Ground-state conditions on ⟨X⟩ for the transverse-field Ising ferromagnet on a modulated dice lattice, J = (−0.5, −1, −1, −0.8), h = 2.5

Spins 1/2 with Pauli matrices X, Y, Z sit on an infinite dice lattice with a periodic pattern of couplings. Its 2D cell has twelve sites (A1 to A3, B, C1 to C6, D1, D2), and C2(−1,0) is C2 shifted by (−1,0) cells. Each cell's 24 bonds form four symmetry classes:
class 1, J₁ = −0.5: A1–C1, A1–C5, A2–C3, A2–C6, A3–C2(−1,0), A3–C4 (making three-site paths)
class 2, J₂ = −1: A1–D1, A1–D2(0,1), A2–D1, A2–D2(1,0), A3–D1, A3–D2 (making a connected net)
class 3, J₃ = −1: B–C1, B–C2, B–C3(0,1), B–C4(1,0), B–C5, B–C6(0,1) (making six-arm stars)
class 4, J₄ = −0.8: A1–C3(−1,1), A1–C4, A2–C1, A2–C2, A3–C5(0,−1), A3–C6 (making three-site paths)
H = Σ J ZᵢZⱼ − h Σ Xᵢ counts each bond once, with h = 2.5. Bound x(B), the mean of ⟨X⟩ over the B sites, from both sides, for every periodic state that has the least energy per site, e.

Bounds and ranges are rounded outwards (lower ends down, upper ends up). Widths and percentages come from the printed numbers.

Let z₁, z₂, z₃, z₄ be the means of ⟨ZZ⟩ over each class and x(A), x(B), x(C), x(D) those of ⟨X⟩ over each letter's sites. Then e = −0.25 z₁ − 0.5 z₂ − 0.5 z₃ − 0.4 z₄ − 0.625 x(A) − (5/24)x(B) − 1.25 x(C) − (5/12)x(D). A ground state is stationary, ⟨[H, O]⟩ = 0 for any local O. It is also stable, ⟨P†[H, P]⟩ ≥ 0, as no local operator P can lower its energy (Bratteli–Kishimoto–Robinson). Both conditions are linear in the state, so they survive averaging over symmetries.

Call B site 0 and its neighbours C1, C2, C5, C3(0,1), C4(1,0), C6(0,1) sites 1 to 6. Then
  [H, Z₀]/2i = 2.5 Y₀
  [H, Y₀]/2i = −2.5 Z₀ + X₀Z₁ + X₀Z₂ + X₀Z₃ + X₀Z₄ + X₀Z₅ + X₀Z₆
For P = aZ₀ + ibY₀, stability reads a²(2.5 x(B)) + 2ab(2.5) + b²(2.5 x(B) + 6z₃) ≥ 0 for all real a and b. So x(B) > 0 and, since |⟨ZZ⟩| ≤ 1, the determinant gives 2.5 x(B)² + 6x(B) ≥ 2.5. That alone proves x(B) ≥ 0.362.
Stationarity of Y₀Z₁, with equivalent strings merged, is
  x(B) + 2.5 ⟨Y₀Y₁⟩ − 2.5 z₃ + ⟨X₀Z₁Z₂⟩ + ⟨X₀Z₁Z₃⟩ + ⟨X₀Z₁Z₄⟩ + 2⟨X₀Z₁Z₅⟩ = 0.

Any state bounds e from above. These repeat a unit along the given cell vectors, perhaps with commuting or disjoint gates on top, so that interval arithmetic can evaluate them on the infinite lattice.
optimized unit | repeated by | e ≤
twelve unentangled spins | (1,0) (0,1) | −2.6320
twelve spins with 24 commuting gates exp(−iθSᶻSᶻ), one a bond, in local axes | (1,0) (0,1) | −2.6679
one 16-site and one 8-site cluster | (1,0) (1,−2) | −2.6600
one 12-site cluster joined by three 4-site gates | (1,0) (0,1) | −2.6718

The matrix ⟨P†Q⟩ over any list of operators is positive semidefinite in every state. A ground state averaged over symmetries keeps its energy, so entries can be equated under translations and 6 point operations, and many vanish or coincide by spin symmetries and time reversal. Optimizing over the remaining entries, or moments, is a semidefinite program, whose dual certificate is verified in interval arithmetic. Lists are centred on A1, B, C1 and D1, with 1 included, and reach is the sum of an operator's sites' distances from the centre, in bonds. This positivity uses X, Y, Z to reach 2 (39+39+48+48); H's own bond strings to reach 3 (18+18+18+18); other Pauli strings on bonds to reach 1 (48+48+24+24). Stability uses X, Y, Z to reach 1 (21+21+12+12); bond strings to reach 1 (54+54+27+27). The equations come from those short products O of two listed operators whose commutator needs no new moment. Each row minimizes and maximizes x(B), and also e where no trial energy is assumed.
row | constraints | moments | equations | x(B) | width, of the possible 2 | e | seconds for x(B)
1 | positivity, and e at most the unentangled state's | 872 | 0 | 0.178 to 0.997 | 41% | ≥ −2.7071 | 0.8
2 | positivity, and e at most the best trial state's | 872 | 0 | 0.383 to 0.953 | 29% | ≥ −2.7071 | 1
3 | positivity and stationarity, with no trial state | 872 | 30 | −1.000 to 1.000 | 100% | −2.7062 to 2.7062 | 0.7
4 | row 3, and stability for P on one site | 872 | 30 | 0.556 to 0.914 | 18% | −2.7062 to −2.5092 | 1
5 | row 3, and stability for sums of one-site operators | 872 | 30 | 0.575 to 0.901 | 16% | −2.7062 to −2.5976 | 2
6 | row 5, with bond strings in those sums | 1312 | 114 | 0.655 to 0.892 | 12% | −2.7054 to −2.6345 | 4
7 | row 6 without stationarity | 1312 | 0 | 0.644 to 0.900 | 13% | −2.7067 to −2.6305 | 4
8 | row 6, and e at most the best trial state's | 1312 | 114 | 0.656 to 0.869 | 11% | ≥ −2.7054 | 4
9 | row 8 with longer lists | 3281 | 444 | 0.663 to 0.856 | 9.7% | ≥ −2.6935 | 30

Row 9 takes X, Y, Z to reach 3 (93+93+75+75) for positivity and X, Y, Z to reach 2 (39+39+48+48) for stability. The trial energy alone (row 2) leaves a window of 0.57, stability and stationarity alone (row 6) leave 0.237, and together (row 8) they leave 0.213. With no wavefunction at all, the conditions prove e ≤ −2.6345, which beats the unentangled state but not the best one.

The rows' certificates aren't printed. Row 9 gives the best lower bound on e, and a trial state the best upper one. So −2.6935 ≤ e ≤ −2.6718, which is 0.0398 to 0.0615 below the unentangled state's −2.6320. Quantum Monte Carlo on 768 sites at temperature 1/10 gives an uncertified −2.6758 ± 0.0006, 82% of the way from the lower bound to the upper.
The result is 0.663 ≤ x(B) ≤ 0.856, from row 9. The unentangled state has 0.582, which is ruled out, and the best trial state has 0.702. Row 8 also bounds other symmetry-averaged means:
mean | proved range
z₁ | 0.151 to 0.396
z₂ | 0.227 to 0.476
z₃ | 0.232 to 0.445
ZZ on A1–A2 (2 steps apart) | 0.088 to 0.486
ZZ on A1–B (2 steps apart) | 0.047 to 0.522
ZZ on A1–C2 (3 steps apart) | 0.014 to 0.398

At other fields, row 6 needs no trial state to give:
h | x(B) | e | width of e's range, relative to its lower end
1 | 0.184 to 0.753 | −1.8195 to −1.2136 | 33%
1.5 | 0.309 to 0.802 | −2.0315 to −1.6854 | 17%
2 | 0.469 to 0.851 | −2.3282 to −2.1578 | 7.3%
3 | 0.821 to 0.921 | −3.1454 to −3.1160 | 0.93%
3.5 | 0.905 to 0.940 | −3.6156 to −3.6016 | 0.39%
4.5 | 0.956 to 0.963 | −4.5848 to −4.5802 | 0.10%